A strict-correlation bound on the ground state of three electrons hopping on 12 sites of a triangular lattice

A finite lattice model has three spin-½ electrons, at most two per site. Along two unit vectors at 60°, the sites are A (2,0), B (3,0), C (1,1), D (2,1), E (3,1), F (0,2), G (1,2), H (2,2), J (0,3), K (1,3), L (2,3), M (0,4):

    A B
   C D E
  F G H
   J K L
    M

The screened pair energy 120 exp(−r/3)/r is rounded to w = 86, 39, 31, 19, 15, 11, 10 at squared distances r² = 1, 3, 4, 7, 9, 12, 13. A pair on one site has w = 130. An attraction −w to C (−130 on the site itself) gives the rounded site energies v = A −86, B −39, C −130, D −86, E −31, F −86, G −86, H −39, J −39, K −31, L −19, M −19. With n_i counting the particles on site i, the Hamiltonian is Ĥ = T + Σ v_i n_i + W, where W is the total repulsion and T hops with amplitude −t = −8 along the bonds AB, AC, AD, BD, BE, CD, CF, CG, DE, DG, DH, EH, FG, FJ, GH, GJ, GK, HK, HL, JK, JM, KL, KM. E₀ is its lowest eigenvalue.

Bounds are rounded outwards (lower ones down, upper ones up). Gaps come from the printed numbers.

The pair energies are
    A   B   C   D   E   F   G   H   J   K   L   M
A 130  86  86  86  39  31  39  31  19  19  15  11
B     130  39  86  86  19  31  39  15  19  19  10
C         130  86  31  86  86  39  39  31  19  19
D             130  86  39  86  86  31  39  31  19
E                 130  19  39  86  19  31  39  15
F                     130  86  31  86  39  19  31
G                         130  86  86  86  39  39
H                             130  39  86  86  31
J                                 130  86  31  86
K                                     130  86  86
L                                         130  39
M                                             130

Upper bounds. Without hopping, the best configuration (list of occupied sites) is AFL, with repulsion 31 + 15 + 19 = 65 and site energy −191, so E₀ ≤ −126. A trial vector from diagonalizing 792 states of least |S_z| gives E₀ ≤ −166.97, with ⟨n⟩ = A 0.44, B 0.17, C 0.84, D 0.22, E 0.06, F 0.22, G 0.12, H 0.07, J 0.18, K 0.25, L 0.12, M 0.31. Gaps are relative to the 40.97 that hopping gains.

Lower bounds. For any potential u, Ĥ = (T + Σ (v_i + u_i) n_i) + (W − Σ u_i n_i). The first part describes free fermions, and is at least the sum of its lowest filled levels, which are rounded down here. The second is classical, and is at least its minimum over the 352 configurations.
1. Take u = 0. The filled levels sum to −2·137.10 − 97.53 = −371.73. The classical minimum is 57, at BFL. So E₀ ≥ −314.73 (gap 361%).
2. Take u = −v, which leaves bare hopping. The filled levels sum to −2·34.25 − 20.93 = −89.43. The classical minimum is 65 − 191 = −126, at AFL. So E₀ ≥ −215.43 (gap 118%).
3. Take the mean field of the trial occupations, Σ_{j≠i} w_ij ⟨n_j⟩ + 65⟨n_i⟩, rounded and shifted: u = (67, 32, 78, 97, 19, 66, 105, 50, 50, 45, 0, 6). The filled levels sum to −2·58.79 − 28.70 = −146.28. The classical minimum is 117 − 208 = −91, at DFK. So E₀ ≥ −237.28 (gap 172%).
4. Maximize over u, which is Kohn–Sham theory with the strictly correlated functional, and round: u = (67, 26, 108, 89, 22, 67, 95, 32, 32, 28, 4, 0). The filled levels sum to −2·42.72 − 32.01 = −117.45. The classical minimum is 156 − 229 = −73, at AFG (tied with 11 others). So E₀ ≥ −190.45 (gap 57%).

Before u is rounded, mixtures of the free ground states and of the classical minima share one density, A 0.45, B 0.21, C 0.55, D 0.25, E 0.09, F 0.27, G 0.19, H 0.16, J 0.24, K 0.24, L 0.10, M 0.26 (uncertified; rounding makes them total 3.01). The determinant of the filled levels is itself a trial state, with energy at most −141.6. The gap of 23.48 has two sources: the trial vector lies 9.59 above step 4's sum of levels and 13.89 above its classical minimum. Eight of the vector's likeliest configurations are
configuration | repulsion W | Σu | W − Σu above its minimum | probability
ACK | 86 + 19 + 31 = 136 | 203 | 6 | 0.070
ACM | 86 + 11 + 19 = 116 | 175 | 14 | 0.068
CDM | 86 + 19 + 19 = 124 | 197 | 0 | 0.057
ACJ | 86 + 19 + 39 = 144 | 207 | 10 | 0.047
BCM | 39 + 10 + 19 = 68 | 134 | 7 | 0.039
BCK | 39 + 19 + 31 = 89 | 162 | 0 | 0.037
BCJ | 39 + 15 + 39 = 93 | 166 | 0 | 0.035
CDK | 86 + 31 + 39 = 156 | 225 | 4 | 0.033

Changing the hopping, with u optimized anew and each gap relative to that hopping's gain:
t | E₀ ≥, with u = 0 | E₀ ≥, best u | E₀ ≤ | gap
2 | −293.0 | −134.35 | −128.30 | 263%
5 | −302.0 | −161.06 | −143.98 | 95%
8 | −314.8 | −190.45 | −166.97 | 57%
15 | −358.4 | −262.80 | −229.64 | 32%
50 | −708.1 | −638.40 | −595.71 | 9.1%
200 | −2369.9 | −2304.02 | −2259.12 | 2.1%